Building Bazley's bound for ¹Σ⁺, ³Σ⁺ and ³Π in BH₂⁵⁺ (line, R = 2 bohr)

Two electrons move in the continuum around fixed nuclei: B, H(1) and H(2) lie on a line in that order, with spacing R, where R = 2. In atomic units Ĥ = h₁ + h₂ + 1/r₁₂, with h = −∇²/2 − 5/r_B − 1/r_H(1) − 1/r_H(2). Energies omit the nuclear repulsion, 1/2 + 5/2 + 5/4 = 4.25. The point group is C∞v, of whose rotations about the z axis only multiples of 45° are used to sort the states. In each of the sectors ¹Σ⁺ (totally symmetric), ³Σ⁺ and ³Π (transforming like x), the levels are E₀ ≤ E₁ ≤ …, with each multiplet counted once. Which configurations carry the lower bound on E₀?

Bounds are rounded outwards (lower ones down, upper ones up). Gaps and percentages come from the printed numbers.

The states of h below −1.48 are counted by the eigenvalues above 1 of its Birman–Schwinger kernel. Expanding that in 1518 Sturmians, with a bound on the rest, shows that eigenvalue number 19 is at most 0.966, so there are only 18: 8×σ + 4×π + δ. Gaussian orbitals |i⟩ approximate those, and 6×σ + 3×π + δ more, marked °, allow for correlation. Bounds on their residuals prove h ≥ Σ eᵢ|i⟩⟨i| − 1.48(1 − P), where P projects on all 32. These are the main ones used below, with their radius about the centre of charge, their mean inverse distance from each kind of centre (which shows where they sit) and their e:

orbital | √⟨r²⟩ | ⟨1/r_B⟩ | ⟨1/r_H(1)⟩ | ⟨1/r_H(2)⟩ | e
1σ | 0.922 | 5.00 | 0.50 | 0.25 | −13.253
2σ | 1.02 | 1.15 | 0.82 | 0.32 | −4.157
1π | 1.34 | 1.26 | 0.48 | 0.25 | −3.851
3σ | 1.76 | 1.27 | 0.38 | 0.22 | −3.723
4σ | 1.7 | 0.65 | 1.22 | 0.53 | −2.875
2π | 2.0 | 0.58 | 0.61 | 0.34 | −2.246
5σ | 2.7 | 0.44 | 0.60 | 0.71 | −2.131
6σ | 2.7 | 0.51 | 0.47 | 0.66 | −1.997
3π | 2.7 | 0.58 | 0.33 | 0.21 | −1.911
7σ | 3.2 | 0.59 | 0.27 | 0.18 | −1.828
4π | 3.0 | 0.40 | 0.46 | 0.43 | −1.556
9σ° | 2.0 | 1.00 | 0.67 | 0.39 | −0.936
5π° | 2.2 | 0.98 | 0.41 | 0.23 | −0.927
10σ° | 1.9 | 0.99 | 1.26 | 0.31 | −0.798
11σ° | 2.2 | 1.02 | 0.90 | 0.27 | −0.572
13σ° | 1.0 | 3.70 | 0.54 | 0.26 | 5.913
7π° | 1.1 | 3.59 | 0.49 | 0.25 | 6.263
14σ° | 1.0 | 8.25 | 0.49 | 0.25 | 9.661

Without repulsion a configuration has its bare energy, the sum of its e. A state with an electron outside P is only known to lie above −13.253 − 1.48 = −14.733, a ceiling on every bound from these orbitals. Bazley's projection restores part of the repulsion: by Cauchy–Schwarz, 1/r₁₂ is at least the operator that is (Q r₁₂ Q)⁻¹ on a set Q of configurations and 0 elsewhere, so that replacement lowers every level. A bound is set either by an eigenvalue of the matrix inside Q or by something left outside. Q starts from the lowest configuration. Each later step adds the lowest one outside if that holds the bound down, and otherwise the one that gains most at that step. The first few give a certificate: with their bare energies D on a diagonal and a rounded matrix M ≥ Q r₁₂ Q, completing squares in D + M⁻¹ − x leaves as many negative ones as there are eigenvalues below x. That is done with the exact M⁻¹ and shown rounded, without terms under 0.0005, and rounding M and x can leave it a little below the table's row for the same configurations. The conclusions use each table's last row, and not these short certificates.

¹Σ⁺ has 14·15/2 (σ⊗σ) + 7·8/2 (π⊗π) + 2·3/2 (δ⊗δ) = 136 configurations. From above, 64 correlated Gaussians give −23.5319, which leaves 2.9741 to recover from bare (1σ)².

added to Q | its bare energy | bound set by | E₀ ≥ | recovered
(1σ)² | −13.253 − 13.253 = −26.506 | Q's matrix | −24.221 | 76.8%
1σ 14σ° | −13.253 + 9.661 = −3.592 | Q's matrix | −24.159 | 78.9%
1σ 3σ | −13.253 − 3.723 = −16.976 | Q's matrix | −24.104 | 80.8%
1σ 2σ | −13.253 − 4.157 = −17.410 | Q's matrix | −24.079 | 81.6%
1σ 11σ° | −13.253 − 0.572 = −13.825 | Q's matrix | −24.055 | 82.4%
1σ 7σ | −13.253 − 1.828 = −15.081 | Q's matrix | −24.024 | 83.5%
1σ 10σ° | −13.253 − 0.798 = −14.051 | Q's matrix | −23.989 | 84.6%
all 136 |  | Q's matrix | −23.727 | 93.4%

For the first three, with x = −24.108:

rows of M | rows of M⁻¹, to four decimals | diagonal of D + M⁻¹ − x
0.438  −0.079  −0.098 | 2.4146  0.4297  0.2412 | 0.0166
−0.079  0.490  −0.082 | 0.4297  2.1424  0.1932 | 22.6584
−0.098  −0.082  1.127 | 0.2412  0.1932  0.9223 | 8.0543

The quadratic form is about 22.658(v₂ + 0.019v₁ + 0.009v₃)² + 8.053(v₃ + 0.030v₁)² + 0.0014v₁². Outside Q nothing is below 1σ 2σ at −17.410, so E₀ ≥ −24.108, against the table's −24.104.

³Σ⁺ has 14·13/2 (σ⊗σ) + 7·6/2 (π⊗π) + 2·1/2 (δ⊗δ) = 113 configurations. From above, 256 correlated Gaussians give −16.5144, which leaves 0.8956 to recover from bare 1σ 2σ.

added to Q | its bare energy | bound set by | E₀ ≥ | recovered
1σ 2σ | −13.253 − 4.157 = −17.410 | 1σ 3σ | −16.976 | 48.5%
1σ 3σ | −13.253 − 3.723 = −16.976 | Q's matrix | −16.608 | 89.5%
1σ 4σ | −13.253 − 2.875 = −16.128 | Q's matrix | −16.587 | 91.9%
1σ 6σ | −13.253 − 1.997 = −15.250 | Q's matrix | −16.575 | 93.2%
1σ 9σ° | −13.253 − 0.936 = −14.189 | Q's matrix | −16.562 | 94.7%
1σ 10σ° | −13.253 − 0.798 = −14.051 | Q's matrix | −16.557 | 95.2%
1σ 13σ° | −13.253 + 5.913 = −7.340 | Q's matrix | −16.553 | 95.7%
all 113 |  | Q's matrix | −16.523 | 99.0%

For the first three, with x = −16.587:

rows of M | rows of M⁻¹, to four decimals | diagonal of D + M⁻¹ − x
1.242  −0.078  −0.377 | 0.8536  0.0620  0.1469 | 0.0306
−0.078  1.161  −0.037 | 0.0620  0.8663  0.0251 | 0.4773
−0.377  −0.037  2.206 | 0.1469  0.0251  0.4788 | 0.9378

The quadratic form is about 0.938(v₃ + 0.157v₁ + 0.027v₂)² + 0.477(v₂ + 0.122v₁)² + 0.0005v₁². Outside Q nothing is below 1σ 5σ at −15.384, so E₀ ≥ −16.587.

³Π has 14·7 (σ⊗π) + 7·2 (π⊗δ) = 112 configurations. From above, 128 correlated Gaussians give −16.0420, which leaves 1.0620 to recover from bare 1σ 1π.

added to Q | its bare energy | bound set by | E₀ ≥ | recovered
1σ 1π | −13.253 − 3.851 = −17.104 | Q's matrix | −16.169 | 88.0%
1σ 3π | −13.253 − 1.911 = −15.164 | Q's matrix | −16.150 | 89.8%
1σ 5π° | −13.253 − 0.927 = −14.180 | Q's matrix | −16.125 | 92.2%
1σ 2π | −13.253 − 2.246 = −15.499 | Q's matrix | −16.113 | 93.3%
1σ 7π° | −13.253 + 6.263 = −6.990 | Q's matrix | −16.104 | 94.2%
1σ 4π | −13.253 − 1.556 = −14.809 | Q's matrix | −16.099 | 94.6%
1π 3σ | −3.851 − 3.723 = −7.574 | Q's matrix | −16.095 | 95.0%
all 112 |  | Q's matrix | −16.054 | 98.9%

For the first three, with x = −16.126:

rows of M | rows of M⁻¹, to four decimals | diagonal of D + M⁻¹ − x
1.070  −0.266  −0.193 | 1.0050  0.1622  0.1669 | 0.0270
−0.266  2.271  −0.605 | 0.1622  0.5112  0.1946 | 1.4732
−0.193  −0.605  1.750 | 0.1669  0.1946  0.6571 | 2.6031

The quadratic form is about 2.603(v₃ + 0.064v₁ + 0.075v₂)² + 1.459(v₂ + 0.103v₁)² + 0.0009v₁². Outside Q nothing is below 1σ 2π at −15.499, so E₀ ≥ −16.126, against the table's −16.125.

Taking out of the full Q every configuration with an orbital of one symmetry lowers the bounds by:

orbitals | ¹Σ⁺ | ³Σ⁺ | ³Π
σ | 2.779 (to bare (1σ)²) | 0.887 (to bare 1σ 2σ) | 1.050 (to bare 1σ 1π)
π | 0.093 | 0.008 | 1.050 (to bare 1σ 1π)
δ | 0.001 | under 0.001 | 0.011

The full bounds took 22 s. In the vector that attains each (uncertified), the slack comes from the projected repulsion and from replacing h by e. Those two parts reach from the unrounded bound up to that vector's own true energy, and so need not add up to the gap to the Gaussians' upper bound. That gap is also given relative to the ionization energy (the ion's ground energy, from a separate trial function, less this level's upper bound: −13.250 + 23.531 = 10.281 for ¹Σ⁺, −13.250 + 16.514 = 3.264 for ³Σ⁺, −13.250 + 16.042 = 2.792 for ³Π).

sector | leading weights | true − projected repulsion | ⟨h₁ + h₂⟩ − bare | gap
¹Σ⁺ | (1σ)² 0.992, 1σ 3σ 0.0023, 1σ 2σ 0.0016 | 2.8784 − 2.6812 = 0.1972 | 0.0107 | 0.1951 (1.9%)
³Σ⁺ | 1σ 2σ 0.934, 1σ 4σ 0.042, 1σ 3σ 0.015 | 0.8090 − 0.8053 = 0.0037 | 0.0074 | 0.0086 (0.26%)
³Π | 1σ 1π 0.964, 1σ 3π 0.014, 1σ 2π 0.013 | 0.9823 − 0.9752 = 0.0071 | 0.0108 | 0.0120 (0.43%)